Gap of a frustration-free condensate with 4 modes

N bosons with annihilators a, b, c, d have the Hamiltonian H/N, where H = 2B₁†B₁ + B₂†B₂ + 2B₃†B₃ + 2B₄†B₄ + B₅†B₅ + 2B₆†B₆ + B₇†B₇ and
B₁ = a² − ac
B₂ = a² − c²
B₃ = ac − c²
B₄ = b² − c²
B₅ = bc − cd
B₆ = bc − d²
B₇ = c² − cd
Bound the least nonzero level Δ as N → ∞.

All bounds are rounded outwards (lower ones down, upper ones up). The percentage width comes from the printed bounds.

H is a sum of positive terms hᵢⱼ, one for each pair of particles. On monomials in the creation operators it acts by differentiation, and is an integer matrix. Two particles: H = [[6,−2,0,0,−2,0,0], [−4,4,0,0,−4,0,0], [0,0,4,0,−4,0,0], [0,0,0,3,0,−1,−4], [−2,−2,−4,0,12,−1,0], [0,0,0,−1,−2,2,0], [0,0,0,−2,0,0,4]] on a²,ac,b²,bc,c²,cd,d²; and H = 0 on any other pair. So a pair term has norm at most 14.618.

Upper bounds. A condensate φ on which every B vanishes has zero energy. Move one boson to an eigenvector of the weighted sum of ∇B∇Bᵀ/|φ|². That state is an eigenstate of H/N up to an error of order 1/√N, so each nonzero eigenvalue x is at least Δ. For example, by amplitudes a:b:c:d,
1:1:1:1 has [[8,0,−8,0], [0,11,−6,−5], [−8,−6,19,−5], [0,−5,−5,10]]/4, x(16x³ − 192x² + 679x − 680) = 0, so Δ ≤ 1.7121.

Lower bounds. H² sums products of pair terms that coincide (≥ 0), share one particle (T) or are disjoint (R ≥ 0). If T + tR ≥ κH for n particles and some fixed t, averaging over the n-subsets of N particles gives T + tR(n − 3)/(N − 3) ≥ κH(N − 2)/(n − 2). For large N the left side is at most H², so Δ ≥ κ/(n − 2).

Lower bounds on Δ as n grows. Knabe's version uses only the n-particle gap ε and the pair term's norm, and the other columns are κ/(n − 2):
n | largest matrix | gap ε of H ≥ | Knabe (ε − 14.618)/(n − 2) | t = 0 | t = 1 | t = 100 | seconds
3 | 19 | 0.9531 | none | fails (≈ −3.2) | fails (≈ −3.2) | fails (≈ −3.2) | 0.02
4 | 35 | 1.776 | none | fails (≈ −1.7) | fails (≈ −1.3) | fails (≈ −0.37) | 0.03
5 | 56 | 3.628 | none | fails (≈ −0.96) | 0.0527 | 1.60 | 0.04
7 | 120 | 8.296 | none | fails (≈ −0.070) | 0.983 | 1.696 | 0.06
10 | 286 | 14.35 | none | 0.380 | 1.27 | 1.7035 | 0.4

So 1.7035 ≤ Δ ≤ 1.7121, a width of 0.50% of the upper bound. A worst state (uncertified) at n = 10, t = 100 has mean composition 28:24:23:25%, against 25:25:25:25% for the best condensate above.